Grand potential of free fermions on the floret pentagonal lattice at T = 1/4

The infinite floret pentagonal lattice has sites A to I in each cell (r₁,r₂). The bonds are A–B, A–D, A–I(0,−1), B–E, B–H(1,−1), C–D, C–F(−1,0), C–H(0,−1), D–H, E–F, E–H, F–G, G–H(1,0), G–I, H–I and their translates, where a bare letter means cell 0. Spinless fermions hop with the one-particle matrix h, whose elements are −1 on every bond, at zero chemical potential. With Boltzmann's constant 1, bound W = −T ln 2 − Ω, where Ω is the grand potential per site.

Bounds are rounded outwards (lower ones down, upper ones up), and the gaps between them come from the printed numbers.

Over h's eigenvalues ε, Ω = ⟨ε⟩/2 − T⟨ln 2cosh(ε/2T)⟩. So W is the mean of g(x) = (1/4) ln cosh(2√x) over the spectrum of x = h². As a sum of T ln(1 + x/ν²) over Matsubara frequencies ν, g has derivatives of alternating sign. The absolute entries of h map the site weights (1, 1, 1, 1, 1, 1, 1, 2, 1) to (3, 4, 4, 4, 4, 3, 4, 6, 4), at most 4 times as much, so x ≤ 16.

Summing the squares in a row of hᵏ gives the diagonal of h²ᵏ.
At A and F, h²: 3×1² = 3; h⁴: 3² + 6×1² = 15; h⁶: 3×5² + 21×1² = 96; h⁸: 15² + 3×10² + 3×7² + 12×2² + 27×1² = 747.
At B, C, D, E, G and I, h²: 3×1² = 3; h⁴: 3² + 9×1² = 18; h⁶: 8² + 2×5² + 21×1² = 135; h⁸: 18² + 6×10² + 3×7² + 12×2² + 24×1² = 1143.
At H, h²: 6×1² = 6; h⁴: 6² + 12×1² = 48; h⁶: 6×8² + 24×1² = 408; h⁸: 48² + 12×10² + 24×2² + 18×1² = 3618.

For k = 0, 1, …, the moments mₖ = ⟨xᵏ⟩ begin 1, 10/3, 62/3, 470/3, 1330, 12180, 353806/3, 3577402/3. The means of (16 − x)xᵏ begin 38/3, 98/3, 174, 3530/3, 9100, 230834/3.

A Gauss, Radau or Lobatto rule replaces the spectrum by a few weighted nodes with the same moments up to order K, fixing none, one or both ends of x's range as nodes. The others are the roots of a polynomial that is orthogonal under the weight which vanishes at those ends. The rule integrates a Hermite interpolant of g, whose remainder has one sign, so rules with a node at 0 give lower bounds and the others upper bounds.
K = 1: Lobatto gives (19/24) g(0) + (5/24) g(16), so W ≥ 0.380.
   Gauss gives g(10/3), so W ≤ 0.740.
K = 2: Radau gives (43/93) g(0) + (50/93) g(31/5), so W ≥ 0.576.
   Radau gives (722/765) g(49/19) + (43/765) g(16) ≈ 0.595 + 0.103, so W ≤ 0.698.
K = 3: Lobatto gives 0.4084 g(0) + 0.574586 g(261/49) + (107/6276) g(16) ≈ 0 + 0.563 + 0.031, so W ≥ 0.594.
   Gauss, from the roots of 43x² − 395x + 428, gives 0.6887 g(1.255) + 0.3113 g(7.931) ≈ 0.2684 + 0.3844, so W ≤ 0.653.
K = 4: Radau, from the roots of 107x² − 1345x + 3310, gives (519/1655) g(0) + 0.5107 g(3.358) + 0.17567 g(9.2120) ≈ 0 + 0.3795 + 0.2361, so W ≥ 0.615.
   Radau, from the roots of 1279x² − 10373x + 9182, gives 0.62746 g(1.011) + 0.36646 g(7.099) + 0.0060831 g(16) ≈ 0.210 + 0.425 + 0.011, so W ≤ 0.646.
K = 5: Lobatto, from the roots of 18364x² − 208185x + 447425, gives 0.2880 g(0) + 0.4851 g(2.882) + 0.22464 g(8.4549) + 0.002268 g(16) ≈ 0 + 0.3278 + 0.2877 + 0.0041, so W ≥ 0.619.
   Gauss, from the roots of 6228x³ − 98165x² + 375265x − 197860, gives 0.50345 g(0.6256) + 0.39342 g(5.020) + 0.10313 g(10.12) ≈ 0.117 + 0.373 + 0.146, so W ≤ 0.636.
K = 6: Radau, from the roots of 98930x³ − 1917842x² + 10467595x − 14233585, gives 0.2443 g(0) + 0.41013 g(2.0455) + 0.286777 g(6.47175) + 0.058746 g(10.869) ≈ 0 + 0.22255 + 0.31508 + 0.08666, so W ≥ 0.6242.
   Radau, from the roots of 3093014x³ − 44466246x² + 151611757x − 67497663, gives 0.46514 g(0.52230) + 0.39209 g(4.4366) + 0.14182 g(9.4174) + 0.0009545 g(16) ≈ 0.09376 + 0.34501 + 0.19303 + 0.00174, so W ≤ 0.6336.

Gaps are relative to the last row's midpoint, W ≈ 0.629, and some odd K are skipped.
K | W ≥ | W ≤ | gap/W
6 | 0.6242 | 0.6336 | 1.5%
7 | 0.6253 | 0.6307 | 0.86%
8 | 0.6274 | 0.6303 | 0.46%
10 | 0.62823 | 0.62923 | 0.16%
12 | 0.62854 | 0.62889 | 0.056%
14 | 0.62862 | 0.62876 | 0.022%
16 | 0.628667 | 0.628713 | 0.0073%
18 | 0.628680 | 0.628698 | 0.0029%
20 | 0.6286852 | 0.6286916 | 0.0010%
These rules and 20 exact moments took 0.5 s. The high-temperature series begins 5/3 − 62/9 + 1504/27 − 5168/9 ≈ −523.7, with growing terms. Over a range of T, K = 8 gives:
T | W ≥ | W ≤
1 | 0.342917 | 0.342919
1/2 | 0.50566 | 0.50578
1/4 | 0.6274 | 0.6303
1/8 | 0.696 | 0.709
1/16 | 0.731 | 0.751

Now reverse the hopping's sign on the G–I bonds.
The moments become 1, 10/3, 62/3, 470/3, 11714/9, 102260/9, …, first differing at m₄. With the same K for both models, it takes K = 7 to prove that this lowers Ω, by W ≥ 0.6313 against the old bound, W ≤ 0.6307.